Ground-state bootstrap of a loop of three Josephson junctions

Superconducting islands 1 and 2 and the ground, 0, are joined by the junctions 1–0, 1–2 (flux phase π) and 2–0. A junction of the default area, 1, has capacitance C and Josephson energy 1, in units of e²/2C. A further capacitance C joins each of 1–0 and 2–0. H = 4nᵀc⁻¹n + V, where c is the capacitance matrix in units of C, nⱼ = −i ∂/∂φⱼ counts Cooper pairs, with no cut-off, and
  V = −cos φ₁ − cos φ₂ + cos(φ₁ − φ₂).
Bound the ground energy E₀ on both sides.

Bounds, including derived ones, are rounded outwards (lower ones down, upper ones up). Gaps and growth factors come from the printed numbers.

Here c = [3, −1; −1, 3], so the charging energy is 1.5n₁² + n₁n₂ + 1.5n₂². The ground state is invariant under (φ₁, φ₂) → (−φ₁, −φ₂) and (φ₁, φ₂) → (φ₂, φ₁). For an angle θ, write i[H, θ] = 2κm with [θ, m] = i, and V′ = i[m, V]. The stationarity of m sin tθ is the recursion 2κt⟨m cos tθ m⟩ = ⟨V′ sin tθ⟩ − ½κt³⟨cos tθ⟩. For instance, at t = 1:
  θ = φ₁: κ = 1.5, m = (3n₁ + n₂)/3, V′ = (3 sin φ₁ + sin φ₂ − 2 sin(φ₁ − φ₂))/3
    ⟨m cos θ m⟩ = (6 − 9⟨cos φ₁⟩ − 4⟨cos φ₂⟩ − 6⟨cos 2φ₁⟩ − 2⟨cos(φ₁ + φ₂)⟩ + 2⟨cos(φ₁ − φ₂)⟩ + 4⟨cos(2φ₁ − φ₂)⟩)/36
  θ = φ₁ − φ₂: κ = 2, m = 0.5n₁ − 0.5n₂, V′ = 0.5 sin φ₁ − 0.5 sin φ₂ − sin(φ₁ − φ₂)
    ⟨m cos θ m⟩ = (−2 + ⟨cos φ₁⟩ + ⟨cos φ₂⟩ − 4⟨cos(φ₁ − φ₂)⟩ − ⟨cos(2φ₁ − φ₂)⟩ − ⟨cos(φ₁ − 2φ₂)⟩ + 2⟨cos(2φ₁ − 2φ₂)⟩)/16

For a real periodic F, H is the local energy ε = (H exp F)/exp F plus a positive form in the operators ∂ⱼ − ∂ⱼF. Take
  F = 0.37 cos φ₁ + 0.37 cos φ₂ − 0.33 cos(φ₁ − φ₂)
  ∂₁F = −0.37 sin φ₁ + 0.33 sin(φ₁ − φ₂)
  ∂₂F = −0.37 sin φ₂ − 0.33 sin(φ₁ − φ₂)
  ε = −0.31425 − 0.3229 cos φ₁ − 0.3229 cos φ₂ + 0.102675 cos 2φ₁ + 0.06845 cos(φ₁ + φ₂) + 0.27155 cos(φ₁ − φ₂) + 0.102675 cos 2φ₂ − 0.1221 cos(2φ₁ − φ₂) − 0.1221 cos(φ₁ − 2φ₂) + 0.1089 cos(2φ₁ − 2φ₂)
A sum of squares proves ε ≥ −0.65, so E₀ ≥ −0.65.

At level L, an operator O combines products of up to L of V's exponentials, and of up to L − 1 with one nⱼ. Every state has ⟨O†O⟩ ≥ 0, and the ground state is stationary and has ⟨O†[H, O]⟩ ≥ 0 too. The least and greatest ⟨H⟩ that they allow bound E₀, by exactly checked semidefinite duals. The gap is from the lower bound to the best trial energy, relative to the energy gained from V, −E₀ ≈ 0.510.

L | operators | lower, from ⟨O†O⟩ alone | lower | upper | gap | seconds
1 | 9 | −0.695 | −0.569 | none | 0.12 | 0.06
2 | 33 | −0.5150 | −0.51061 | 0.115 | 8.2×10⁻⁴ | 0.1
3 | 75 | −0.51047 | −0.51019147 | 0.017 | 5.1×10⁻⁷ | 0.8

Trial states give E₀ ≤ −0.383 (a product state) and E₀ ≤ −0.51019121 (all |nⱼ| ≤ 15). The bootstrap's upper bound can't pass about −0.19, the ground energy with n shifted by (0.5, 0.5), whose commutators are the same. With constraints left out at level 2:

restriction | lower | distance from the best trial energy grows by
no exponential multiplies an nⱼ | −0.5195 | ×22
⟨O†[H, O]⟩ ≥ 0 only at level 1, stationarity kept | −0.5147 | ×11
no product of two exponentials | −0.5182 | ×19
no new operator uses φ₁ or φ₂ | −0.544 | ×81
no new operator uses φ₁ − φ₂ | −0.5177 | ×18

The constraints bound other means too. The last two columns are uncertified.

mean of | certified at level 2, with ⟨H⟩ ≤ the trial energy | an optimum of ⟨O†O⟩ ≥ 0 at level 1 | product state
cos φ₁ | [0.2908, 0.3004] | 0.35 | 0.37
cos(φ₁ − φ₂) | [−0.195, −0.180] | −0.26 | 0.14
n₁² | [0.0987, 0.1024] | 0.10 | 0.072
n₁n₂ | [−0.0357, −0.0315] | −0.040 | 0 within 10⁻⁴

O = −sin φ₁ + sin φ₂ − 0.5 sin(φ₁ − φ₂) has zero mean, ⟨O[H, O]⟩ ≤ 2.058 and ⟨O²⟩ ≥ 1.765, so E₁ − E₀ ≤ 1.167 (diagonalization gives 1.098). With a flux phase of 0 on junction 1–2 instead, level 2 and a trial state put E₀ in [−1.0375, −1.0347], lower by at least 0.524. With a flux phase of π/2 on junction 1–2 instead, level 2 and a trial state put E₀ in [−0.8222, −0.8206], lower by at least 0.310. Second-order perturbation theory gives −0.917, which is provably too low.